Raising a lower bound with many small moment matrices: two As–H σ bonds of arsine with its As–H4 bond stretched to 1.70 Å

Arsine (AsH₃, SMILES [AsH3]), with its As–H4 bond stretched from 1.50 to 1.70 Å. Bond lengths in Å: As–H2 1.50. We keep 4 electrons in 4 delocalized RHF/def2-SVP orbitals, named by their main parts, and freeze the other 32. Filled in the mean field: 1 = σ(As–H2) + σ(As–H4), 2 = σ(As–H2) − σ(As–H4). Empty: 3 = σ*(As–H4) − σ*(As–H2), 4 = σ*(As–H4) + σ*(As–H2).

Let a_p and b_p remove an up and a down electron from orbital p, and E_pq = a_p†a_q + b_p†b_q. Then H = Σ h_pq E_pq + ½ Σ (pq|rs) (E_pq E_rs − δ_qr E_ps) is defined by these rounded integrals, with h_pq = h_qp and (pq|rs) = (qp|rs) = (rs|pq). Any others are set to zero. That can drop small repulsion integrals. With that and the rounding, this H is only a model of the active space. Energies are in millihartree.
h11 = −1782, h22 = −1560, h33 = −1107, h44 = −1094, h12 = −11, h13 = −41, h14 = −24, h23 = −43, h24 = 45, h34 = −24
(11|11) = 489, (11|22) = 387, (11|33) = 344, (11|44) = 443, (22|22) = 421, (22|33) = 394, (22|44) = 355, (33|33) = 406, (33|44) = 330, (44|44) = 441
(12|12) = 106, (13|13) = 36, (14|14) = 89, (23|23) = 94, (24|24) = 47, (34|34) = 45
(11|12) = 54, (11|13) = 35, (11|14) = −18, (11|23) = 17, (11|24) = −46, (11|34) = −15, (22|12) = −43, (22|13) = −16, (22|14) = −2, (22|23) = 45, (22|24) = 11, (22|34) = 31, (33|12) = −50, (33|13) = −27, (33|14) = 14, (33|23) = 33, (33|24) = 29, (33|34) = 35, (44|12) = 60, (44|13) = 39, (44|14) = −27, (44|24) = −50, (44|34) = −29
(12|13) = 36, (12|14) = −36, (12|23) = −37, (12|24) = −45, (12|34) = −59, (13|14) = −7, (13|23) = −30, (13|24) = −35, (13|34) = −23, (14|23) = −40, (14|24) = 33, (14|34) = 25, (23|24) = 14, (23|34) = 34, (24|34) = 28

E₀ is the lowest energy of this finite-basis H for N↑ = 2 up and N↓ = 2 down electrons. Write u_p = a_p†a_p and d_p = b_p†b_p for the occupations. ⟨H⟩ is linear in the moments, the expectation values of normal-ordered products, which make up the reduced density matrices (RDMs). As H is real, we can take the state to be real, so that a product and its adjoint have the same moment. We also average every state over exchanging up and down, so that ⟨d1⟩ = ⟨u1⟩ and so on. Minimizing ⟨H⟩ over all values of the moments that meet a chosen set of necessary conditions is a semidefinite program, and gives a lower bound (the variational 2-RDM method, or bootstrap).

The N-representability conditions that we impose are:
- Sum rules: ⟨(N↑ − 2)X⟩ = ⟨(N↓ − 2)X⟩ = 0, where X is 1, a_p†a_q or b_p†b_q.
- Box bounds: a product of occupations has a moment between 0 and 1, and any other moment is within ±0.5.
- ⟨A†A⟩ ≥ 0 for each single operator A that is a product of one or two creators or annihilators.
- The square O†O has ⟨O†O⟩ ≥ 0 for every real combination O of the operators in a chosen basis, so that their moment matrix ⟨A†B⟩ is positive semidefinite. It has a block for each way of changing N↑ and N↓, up to exchanging them: a†a (with b†b and 1), a†b, aa, ba, a†a†, a†b†, a and a†. Complete blocks give the P (pair), Q (hole pair) and G (particle–hole) conditions.

This H is small enough to diagonalize, so we do that first. To make a trial state, we take the main kets of the exact lowest state, and optimize and round their amplitudes. This trial state, which we don't normalize, gives an upper bound. In its kets, pq creates the singlet pair a_p†b_q† + a_q†b_p†, and pp creates a_p†b_p†.
ψ = 500|11 22⟩ − 55|11 33⟩ − 34|22 44⟩ − 21|11 44⟩ − 19|12 34⟩ − 16|12 33⟩ + 15|12 44⟩ − 14|22 33⟩ − 8|11 34⟩ + 7|33 44⟩ + 3|22 34⟩
Its energy is U ≈ −4467.417, and its correlation energy, counted from its first ket, is 29. The orbitals hold 1.98, 1.96, 0.04 and 0.02 electrons. By the gap we mean U minus the lower bound, and by a gain or loss a rise or fall of the lower bound. We also solve with complete blocks beforehand, and use that bound and E₀ to judge our progress and decide when to stop.

We start with these operators in the basis:
Complete blocks: aa, a†b†
The bound is then −4764.5.

Small matrices are cheaper than large ones, so instead of enlarging that basis we now choose small sets of operators of one type, and require each set's own moment matrix to be positive semidefinite. Sets may overlap. A step can start a new set, extend one, or merge two, and its cost is the number of new entries below the diagonal. At each step we look for moves that would rule out the current minimizer, and shortlist them by cheap estimates that use ψ. We try each candidate by solving again, and keep the one that gains most for its cost. Those that we show or work through are picked afterwards: the best of each sort of move, and a random sample of the others. Choices are made before rounding, and ties or very near ties are broken arbitrarily. Gains, losses and computed bounds follow from the rounded gaps, so a very small gain or loss shows as zero. Moments, matrix entries, weights and other diagnostics are each rounded from unrounded values, so they can disagree in the last digits, or show as zero when small. Numbers are computed in floating point unless they are called proved. Proved bounds are rounded outwards, and the windows between them come from the printed numbers, as do percentages. By the minimizer we mean the optimal moments, taken near their analytic centre if they aren't unique.

Steps 1 to 7, showing only what we keep:
step | gap | choice | cost | gain
1 | 297.1 | start {b4a3, b4a4} | 1 | 109.8
2 | 187.3 | start {b3a3, b4a4} | 1 | 43.2
3 | 144.1 | start {a3†a4, b3†b4} | 1 | 33.4
4 | 110.7 | add b2a4 to {b4a3, b4a4} | 2 | 21.4
5 | 89.3 | start {b4a2, b3a3} | 1 | 6.8
6 | 82.5 | start {b4a1, b4a3} | 1 | 7.8
7 | 74.7 | start {a1†b3, a4†b4} | 1 | 6.8

The dual solution is a certificate: it writes ⟨H⟩ as the bound plus nonnegative terms, such as weighted squares. A term's slack is its value in ψ, so the slacks add up to the gap and show where the bound, or ψ, falls short. In a tight certificate, an operator's square can therefore have a large weight only if the operator nearly annihilates ψ. A certificate's split into squares isn't unique, so squares that we quote in different places can come from different splits.

Step 8. The gap is 67.9. We try 19 candidates, and show 7.
Slack in each block or other part of the certificate, leaving out any that rounds to zero: a†a 1, aa 2, ba 7, a†b† 58.
Terms with most slack, taking at most one from each block: the square of a2†b3† + a3†b2† + 0.99 a1†b1† + 0.92 a2†b2† + … with weight 78 has 22.
The off-diagonal moments that lower the minimizer's energy most, relative to ψ, are ⟨a2†b2†b3a3⟩ = −0.20 (−0.11 in ψ; coefficient 188 in ⟨H⟩, counting every term with this moment), ⟨a2†b3†b4a3⟩ = −0.12 (0.00 in ψ; coefficient 136 in ⟨H⟩), ⟨d2a2†a3⟩ = −0.06 (0.00 in ψ; coefficient 180 in ⟨H⟩) and ⟨d3a2†a3⟩ = −0.09 (0.00 in ψ; coefficient 132 in ⟨H⟩).
The minimizer has ⟨a2†b3†b4a3⟩ = −0.12 (0.00 in ψ; coefficient 136 in ⟨H⟩), ⟨u3⟩ = 0.04, ⟨u2u3⟩ = 0.01 and ⟨u3u4⟩ = 0.01. For O = a2†a3 + b4†b3,
⟨O†O⟩ = [⟨u3⟩ − ⟨u2u3⟩] + [⟨u3⟩ − ⟨u3u4⟩] + 2⟨a2†b3†b4a3⟩ = 0.030 + 0.030 − 0.240 = −0.180, against 0.032 in ψ.
candidate | a violated O | ⟨O†O⟩ | in ψ | cost | gain
add b3a2 to {b3a3, b4a4} | b3a2 + 0.8 b4a4 | −0.14 | 0.008 | 2 | 9.2
add b2a3 to {b3a3, b4a4} | b2a3 + 0.8 b4a4 | −0.14 | 0.008 | 2 | 9.2
start {a2†a3, b4†b3} | a2†a3 + b4†b3 | −0.18 | 0.032 | 1 | 3.3
start {a4†a3, b1†b4} | b1†b4 + 0.9 a4†a3 | −0.13 | 0.021 | 1 | 2.9
start {b3a2, b3a3} | b3a2 + b3a3 | −0.16 | 0.018 | 1 | 4.5
start {b3a2, b4a3} | b3a2 + 0.9 b4a3 | −0.18 | 0.006 | 1 | 5.3
start {b2a3, b3a3, b3a4} | b2a3 + 0.7 b3a3 + 0.7 b3a4 | −0.28 | 0.016 | 3 | 13.4
We start {b3a2, b4a3}.

Step 9. The gap is 62.6. We try 19 candidates, and show 7.
The minimizer has ⟨a2†b3†b4a4⟩ = −0.11 (0.00 in ψ; coefficient 112 in ⟨H⟩), ⟨u2d3⟩ = 0.00 and ⟨u4d4⟩ = 0.04. For O = b2a3 + 0.9 b4a4,
⟨O†O⟩ = ⟨u2d3⟩ + 0.81⟨u4d4⟩ + 1.8⟨a2†b3†b4a4⟩ = 0.000 + 0.032 − 0.198 = −0.166, against 0.010 in ψ.
candidate | a violated O | ⟨O†O⟩ | in ψ | cost | gain
add b3a2 to {b3a3, b4a4} | b3a2 + 0.9 b4a4 | −0.17 | 0.010 | 2 | 10.2
add b2a3 to {b3a3, b4a4} | b2a3 + 0.9 b4a4 | −0.17 | 0.010 | 2 | 10.2
start {a4†a3, b1†b3, b1†b4} | a4†a3 − 0.7 b1†b3 + 0.7 b1†b4 | −0.23 | 0.023 | 3 | 8.6
start {a4†a3, b1†b4} | a4†a3 + b1†b4 | −0.15 | 0.025 | 1 | 3.2
start {a2†b4, a4†b3} | a4†b3 − 0.9 a2†b4 | −0.17 | 0.018 | 1 | 4.7
start {b3a2, b4a4} | b3a2 + 0.9 b4a4 | −0.17 | 0.010 | 1 | 5.7
start {b2a3, b4a4} | b2a3 + 0.9 b4a4 | −0.17 | 0.010 | 1 | 5.7
We start {b3a2, b4a4}.

Step 10. The gap is 56.9. We try 18 candidates, and show 5.
candidate | a violated O | ⟨O†O⟩ | in ψ | cost | gain
merge {b3a3, b4a4} and {b3a2, b4a4} | b3a2 + 0.9 b3a3 | −0.13 | 0.015 | 1 | 4.5
add b4a1 to {b3a3, b4a4} | b4a1 − 0.9 b3a3 | −0.10 | 0.016 | 2 | 5.6
add b1a4 to {b3a3, b4a4} | b1a4 − 0.9 b3a3 | −0.10 | 0.016 | 2 | 5.6
add b3a3 to {b3a2, b4a3} | b3a2 + 0.9 b3a3 | −0.13 | 0.015 | 2 | 5.7
start {a1†b3, a4†b3} | a1†b3 − 0.9 a4†b3 | −0.11 | 0.015 | 1 | 3.5
We merge {b3a3, b4a4} and {b3a2, b4a4}.

Step 11. The gap is 52.4. We try 20 candidates, and show 6.
The minimizer has ⟨a1†b4†b3a3⟩ = 0.10 (0.00 in ψ; coefficient −92 in ⟨H⟩), ⟨u3⟩ = 0.03, ⟨u4⟩ = 0.05, ⟨u1d3⟩ = 0.02 and ⟨u3d4⟩ = 0.03. For O = a1†b3 + a3†b4,
⟨O†O⟩ = [⟨u3⟩ − ⟨u1d3⟩] + [⟨u4⟩ − ⟨u3d4⟩] − 2⟨a1†b4†b3a3⟩ = 0.010 + 0.020 − 0.200 = −0.170, against 0.011 in ψ.
candidate | a violated O | ⟨O†O⟩ | in ψ | cost | gain
add a4†b3 to {a1†b3, a4†b4} | a4†b3 − 0.9 a1†b3 | −0.12 | 0.017 | 2 | 7.8
add b4a1 to {b4a2, b3a3} | b4a1 − b3a3 | −0.17 | 0.019 | 2 | 4.6
start {a1†a3, b3†b4} | a1†a3 − 0.9 b3†b4 | −0.12 | 0.012 | 1 | 2.5
start {a1†b3, a3†b4} | a1†b3 + a3†b4 | −0.17 | 0.011 | 1 | 4.0
start {a1†b3, a4†b3} | a4†b3 − 0.9 a1†b3 | −0.12 | 0.017 | 1 | 4.6
start {b4a1, b3a3, b4a4} | b4a1 − 0.9 b3a3 − 0.6 b4a4 | −0.24 | 0.024 | 3 | 7.2
We start {a1†b3, a4†b3}.

Step 12. The gap is 47.8. We try 18 candidates, and show 5.
Slack by part: single operators 0.2, a†a 1.1, a†b 1.8, aa 2.4, ba 7.0, a†b† 35.3.
The minimizer has ⟨a1†b3†b4a3⟩ = 0.10 (0.00 in ψ; coefficient −92 in ⟨H⟩), ⟨a1†b3†b4a4⟩ = −0.08 (0.00 in ψ; coefficient 100 in ⟨H⟩), ⟨u1d3⟩ = 0.02, ⟨u3d4⟩ = 0.03, ⟨u4d4⟩ = 0.03 and ⟨d4a3†a4⟩ = 0.03. For O = b1a3 − 0.8 b3a4 + 0.7 b4a4,
⟨O†O⟩ = ⟨u1d3⟩ + 0.64⟨u3d4⟩ + 0.49⟨u4d4⟩ − 1.6⟨a1†b3†b4a3⟩ + 1.4⟨a1†b3†b4a4⟩ − 1.12⟨d4a3†a4⟩ = 0.02 + 0.02 + 0.01 − 0.16 − 0.11 − 0.03 = −0.25, against 0.023 in ψ.
candidate | a violated O | ⟨O†O⟩ | in ψ | cost | gain
add a3†b4 to {a1†b3, a4†b4} | a1†b3 + a3†b4 | −0.19 | 0.011 | 2 | 6.3
add b3a3 to {b4a1, b4a3} | b4a1 − b3a3 | −0.19 | 0.019 | 2 | 6.2
start {a1†b4, a3†b3} | a1†b4 + a3†b3 | −0.16 | 0.010 | 1 | 2.7
start {b4a1, b3a3} | b4a1 − b3a3 | −0.19 | 0.019 | 1 | 4.9
start {b1a3, b3a4, b4a4} | b1a3 − 0.8 b3a4 + 0.7 b4a4 | −0.25 | 0.023 | 3 | 7.4
We start {b4a1, b3a3}.

Step 13. The gap is 42.9. We try 20 candidates, and show 8.
Terms with most slack: the square of a1†b1† + 0.6 a2†b2† + 0.39 a1†b2† + 0.39 a2†b1† + … with weight 218 has 14.
candidate | a violated O | ⟨O†O⟩ | in ψ | cost | gain
merge {a1†b3, a4†b4} and {a1†b3, a4†b3} | a4†b3 + a4†b4 | −0.048 | 0.025 | 1 | 3.7
add b3a1 to {b4a3, b2a4, b4a4} | b3a1 − b4a3 | −0.14 | 0.018 | 3 | 6.6
start {a1†a3, b4†b3} | a1†a3 − b4†b3 | −0.14 | 0.021 | 1 | 2.1
start {a4†a3, b1†b3} | a4†a3 − b1†b3 | −0.14 | 0.021 | 1 | 2.1
start {a1†b4, a3†b3, a4†b3} | a1†b4 + 0.9 a3†b3 − 0.9 a4†b3 | −0.32 | 0.028 | 3 | 9.5
start {a3†b3, a4†b4} | a4†b4 − 0.9 a3†b3 | −0.054 | 0.011 | 1 | 1.2
start {b3a1, b4a3} | b3a1 − b4a3 | −0.14 | 0.018 | 1 | 2.4
start {b1a3, b3a4} | b1a3 − b3a4 | −0.14 | 0.018 | 1 | 2.4
We merge {a1†b3, a4†b4} and {a1†b3, a4†b3}.

Step 14. The gap is 39.2. We try 18 candidates, and show 5.
The minimizer has ⟨a1†b3†b4a3⟩ = 0.10 (0.00 in ψ; coefficient −92 in ⟨H⟩), ⟨u1d3⟩ = 0.02 and ⟨u3d4⟩ = 0.02. For O = b1a3 − b3a4,
⟨O†O⟩ = ⟨u1d3⟩ + ⟨u3d4⟩ − 2⟨a1†b3†b4a3⟩ = 0.020 + 0.020 − 0.200 = −0.160, against 0.018 in ψ.
candidate | a violated O | ⟨O†O⟩ | in ψ | cost | gain
add b3a1 to {b4a1, b4a3} | b3a1 − b4a3 | −0.15 | 0.018 | 2 | 4.6
start {a1†a3, b4†b3} | a1†a3 − 0.9 b4†b3 | −0.13 | 0.018 | 1 | 2.2
start {a1†a4, b4†b3} | a1†a4 + b4†b3 | −0.091 | 0.025 | 1 | 0.8
start {a1†b4, a3†b3} | a3†b3 + 0.9 a1†b4 | −0.14 | 0.009 | 1 | 2.5
start {b1a3, b3a4} | b1a3 − b3a4 | −0.16 | 0.018 | 1 | 2.2
We start {a1†b4, a3†b3}.

Step 15. The gap is 36.7. We try 19 candidates, and show 7.
Off the diagonal, the energy is lowered most by ⟨a2†b2†b3a3⟩ = −0.18 (−0.11 in ψ; coefficient 188 in ⟨H⟩), ⟨d2a2†a3⟩ = −0.06 (0.00 in ψ; coefficient 180 in ⟨H⟩), ⟨a1†b1†b4a4⟩ = −0.13 (−0.07 in ψ; coefficient 178 in ⟨H⟩) and ⟨a1†b3†b4a4⟩ = −0.09 (0.00 in ψ; coefficient 100 in ⟨H⟩).
The minimizer has ⟨a2†b3†b2a4⟩ = −0.022 (0.000 in ψ; coefficient 56 in ⟨H⟩), ⟨u2⟩ = 0.943 (0.98 in ψ), ⟨u3d4⟩ = 0.029 (0.003 in ψ), ⟨u3⟩ = 0.039 and ⟨u2d2⟩ = 0.933. For O = a2†b2 − a4†b3,
⟨O†O⟩ = [⟨u2⟩ − ⟨u2d2⟩] + [⟨u3⟩ − ⟨u3d4⟩] + 2⟨a2†b3†b2a4⟩ = 0.010 + 0.010 − 0.044 = −0.024, against 0.019 in ψ.
candidate | a violated O | ⟨O†O⟩ | in ψ | cost | gain
merge {a1†b3, a4†b3, a4†b4} and {a1†b4, a3†b3} | a4†b3 − 0.9 a1†b4 − 0.5 a3†b3 | −0.18 | 0.025 | 6 | 7.4
add a4†b3 to {a1†b4, a3†b3} | a4†b3 − 0.9 a1†b4 | −0.13 | 0.020 | 2 | 4.0
add b2a2 to {b3a2, b3a3, b4a4} | b3a3 + 0.7 b4a4 + 0.3 b2a2 | −0.058 | 0.031 | 3 | 4.1
start {a1†a4, b4†b3} | a1†a4 + b4†b3 | −0.12 | 0.025 | 1 | 1.5
start {a1†b4, a4†b3} | a4†b3 − 0.9 a1†b4 | −0.13 | 0.020 | 1 | 1.9
start {a2†b2, a4†b3} | a2†b2 − a4†b3 | −0.024 | 0.019 | 1 | 0.8
start {b4a2, b2a3} | b2a3 + 0.8 b4a2 | −0.021 | 0.0075 | 1 | 0.8
We add a4†b3 to {a1†b4, a3†b3}.

Step 16. The gap is 32.7. We try 20 candidates, and show 9.
Slack by part: single operators 0.2, a†a 1.1, a†b 2.6, aa 1.8, ba 7.5, a†b† 19.5.
candidate | a violated O | ⟨O†O⟩ | in ψ | cost | gain
merge {b4a2, b3a3} and {b4a1, b3a3} | b3a3 − 0.8 b4a1 + 0.8 b4a2 | −0.016 | 0.025 | 1 | 0.8
merge {b4a1, b4a3} and {b4a1, b3a3} | b4a1 − 0.6 b3a3 + 0.6 b4a3 | −0.018 | 0.0079 | 1 | 1.7
add a3†b4 to {a1†b3, a4†b3, a4†b4} | a3†b4 − a4†b3 + 0.8 a1†b3 | −0.075 | 0.034 | 3 | 1.9
add b1a1 to {b4a3, b2a4, b4a4} | b4a4 − 0.6 b2a4 + 0.2 b1a1 | −0.019 | 0.023 | 3 | 2.9
add b3a4 to {b4a1, b4a3} | b4a3 + b3a4 + 0.9 b4a1 | −0.086 | 0.016 | 2 | 1.9
add b2a2 to {b3a2, b3a3, b4a4} | b3a3 + 0.8 b4a4 + 0.2 b2a2 | −0.047 | 0.010 | 3 | 3.6
add b4a3 to {b4a1, b3a3} | b4a1 − 0.6 b3a3 + 0.6 b4a3 | −0.018 | 0.0079 | 2 | 1.7
start {a1†b3, a3†b3} | a3†b3 + 0.7 a1†b3 | −0.021 | 0.0047 | 1 | 0.8
start {b2a3, b4a3} | b2a3 + 0.6 b4a3 | −0.017 | 0.0044 | 1 | 0.4
We merge {b4a1, b4a3} and {b4a1, b3a3}.

Step 17. The gap is 31.0. We try 19 candidates, and show 8.
The minimizer has ⟨a3†b4†b3a4⟩ = −0.034 (0.00 in ψ; coefficient 90 in ⟨H⟩), ⟨u3⟩ = 0.038, ⟨u4⟩ = 0.042, ⟨u3d3⟩ = 0.030 and ⟨u4d4⟩ = 0.024. For O = a3†b3 − 0.9 a4†b4,
⟨O†O⟩ = [⟨u3⟩ − ⟨u3d3⟩] + 0.81[⟨u4⟩ − ⟨u4d4⟩] + 1.8⟨a3†b4†b3a4⟩ = 0.008 + 0.015 − 0.061 = −0.038, against 0.011 in ψ.
candidate | a violated O | ⟨O†O⟩ | in ψ | cost | gain
merge {a1†b3, a4†b3, a4†b4} and {a1†b4, a3†b3, a4†b3} | a3†b3 − 0.9 a4†b4 − 0.2 a1†b4 | −0.041 | 0.011 | 4 | 2.6
add a3†b3 to {a1†b3, a4†b3, a4†b4} | a3†b3 − 0.9 a4†b4 | −0.038 | 0.011 | 3 | 1.8
add b2a1 to {b4a3, b2a4, b4a4} | b2a4 − 0.7 b4a4 + 0.5 b4a3 − 0.1 b2a1 | −0.014 | 0.015 | 3 | 1.7
add b1a2 to {b4a2, b3a3} | b4a2 + 0.8 b3a3 − 0.1 b1a2 | −0.0087 | 0.021 | 2 | 0.7
add b2a2 to {b3a2, b3a3, b4a4} | b3a3 + 0.8 b4a4 + 0.2 b2a2 | −0.045 | 0.010 | 3 | 3.3
start {a1†b1, a2†b2} | a1†b1 + 0.7 a2†b2 | −0.014 | 0.0004 | 1 | 0.6
start {a2†b4, a3†b3, a4†b4} | a3†b3 − 0.9 a4†b4 − 0.5 a2†b4 | −0.061 | 0.012 | 3 | 1.1
start {b4a3, b1a4, b3a4} | b4a3 + b1a4 + b3a4 | −0.077 | 0.017 | 3 | 1.1
We add b2a2 to {b3a2, b3a3, b4a4}.

Step 18. The gap is 27.69. We try 19 candidates, and show 7.
Terms with most slack: the square of a1†b1† + 0.36 a1†b2† + 0.36 a2†b1† + 0.33 a2†b2† + … with weight 378 has 7; the square of b2a4 − 0.7 b4a4 + 0.28 b4a3 with weight 197 has 2.3; the square of a1†b3 − 0.99 a4†b3 − 0.46 a4†b4 with weight 78 has 1.7.
The minimizer has ⟨a3†b4†b3a4⟩ = −0.027 (0.003 in ψ; coefficient 90 in ⟨H⟩), ⟨u3d3⟩ = 0.032 (0.015 in ψ), ⟨u3⟩ = 0.032, ⟨u4⟩ = 0.036, ⟨u1d4⟩ = 0.01, ⟨u4d4⟩ = 0.025, ⟨d4a1†a4⟩ = 0.019 and ⟨a1†b3†b4a3⟩ = −0.001. For O = a3†b3 − 0.9 a4†b4 − 0.4 a1†b4,
⟨O†O⟩ = [⟨u3⟩ − ⟨u3d3⟩] + 0.81[⟨u4⟩ − ⟨u4d4⟩] + 0.16[⟨u4⟩ − ⟨u1d4⟩] + 1.8⟨a3†b4†b3a4⟩ + 0.8⟨a1†b3†b4a3⟩ − 0.72⟨d4a1†a4⟩ = 0.000 + 0.009 + 0.004 − 0.049 − 0.001 − 0.014 = −0.051, against 0.012 in ψ.
candidate | a violated O | ⟨O†O⟩ | in ψ | cost | gain
merge {a1†b3, a4†b3, a4†b4} and {a1†b4, a3†b3, a4†b3} | a3†b3 − 0.9 a4†b4 − 0.4 a1†b4 | −0.051 | 0.012 | 4 | 2.03
add a3†b3 to {a1†b3, a4†b3, a4†b4} | a3†b3 − 0.8 a4†b4 | −0.035 | 0.010 | 3 | 1.38
add b2a3 to {b3a2, b4a3} | b2a3 + 0.7 b4a3 | −0.019 | 0.0048 | 2 | 1.00
add b3a4 to {b3a2, b4a3} | b3a2 + 0.9 b3a4 + 0.7 b4a3 | −0.056 | 0.011 | 2 | 1.76
add b3a4 to {b4a1, b3a3, b4a3} | b3a4 + 0.9 b4a1 + 0.9 b4a3 | −0.051 | 0.015 | 3 | 0.85
start {a1†b1, a2†b2} | a1†b1 + 0.7 a2†b2 | −0.017 | 0.0004 | 1 | 0.90
start {a3†b3, a4†b4} | a3†b3 − 0.8 a4†b4 | −0.035 | 0.010 | 1 | 0.55
We start {a1†b1, a2†b2}.

Step 19, showing only what we keep:
step | gap | choice | cost | gain
19 | 26.79 | add b3a4 to {b3a2, b4a3} | 2 | 2.05

We stop here to keep the program small. We end with 9 sets and 24 entries, for which the bound is −4492.16 and the gap is 24.74:
set | loss if removed
a3†a4, b3†b4 | 0.37
a1†b3, a4†b3, a4†b4 | 13.4
a1†b4, a3†b3, a4†b3 | 6.3
a1†b1, a2†b2 | 1.19
b4a3, b2a4, b4a4 | 19.8
b4a2, b3a3 | 12.4
b4a1, b3a3, b4a3 | 23.2
b2a2, b3a2, b3a3, b4a4 | 50.0
b3a2, b4a3, b3a4 | 16.0
Merging all the sets of each type would take 58 entries and leave a gap of 16.86.

Completing every block, which gives all of P, Q and G, would leave a gap of 0.823. Adding the T1 and T2 conditions as well, ⟨O†O + OO†⟩ ≥ 0 for every cubic O, would leave 0.067.

The sum-of-squares certificate for the conditions that we chose, rounded to rational numbers and verified in exact arithmetic, proves E₀ ≥ −4492.16. These are some of its main squares:
weight | operator | slack
520 | a1†b1† + 0.2 a2†b2† + 0.17 a4†b4† + 0.12 a1†b2† + … | 4.5
432 | a2†b2† + 0.17 a3†b3† − 0.11 a1†b3† − 0.11 a3†b1† + … | 1.6
330 | a1†b2† + 0.48 a2†b1† − 0.17 a1†b4† − 0.13 a4†b1† + … | 2.4
255 | a2†b1† − 0.21 a4†b2† + 0.19 a2†b4† − 0.15 a3†b2† + … | 1.3
169 | a4a1 + 0.63 a4a2 − 0.37 a3a1 − 0.28 a3a2 + … | 0.1
67 | b3a2 + 0.85 b3a3 + 0.69 b4a4 + 0.21 b2a2 | 1.0
To see why a1†b1† and a4†b4† go together, note that a1†b1†|22 44⟩ = a4†b4†|11 22⟩. These kets have amplitudes −34 and 500 in ψ, so they cancel in a1†b1† + 0.068 a4†b4†. Its square averages to 0.00089 in ψ, against 0.0055 for a1†b1† alone.
Note that a2†b2†|11 33⟩ = a3†b3†|11 22⟩. These kets have amplitudes −55 and 500 in ψ, so they cancel in a2†b2† + 0.11 a3†b3†. Its square averages to 0.0023 in ψ, against 0.014 for a2†b2† alone.
Since a1†b2† puts an electron into the nearly full orbital 1, it nearly annihilates ψ, and its square averages to only 0.0049 there.

With the trial state, we have proved −4492.16 ≤ E₀ ≤ −4467.41, a window of 24.75, or 85% of ψ's correlation energy. Our earlier diagonalization gave E₀ ≈ −4467.48, so the lower bound is off by 24.68 and the upper by 0.07.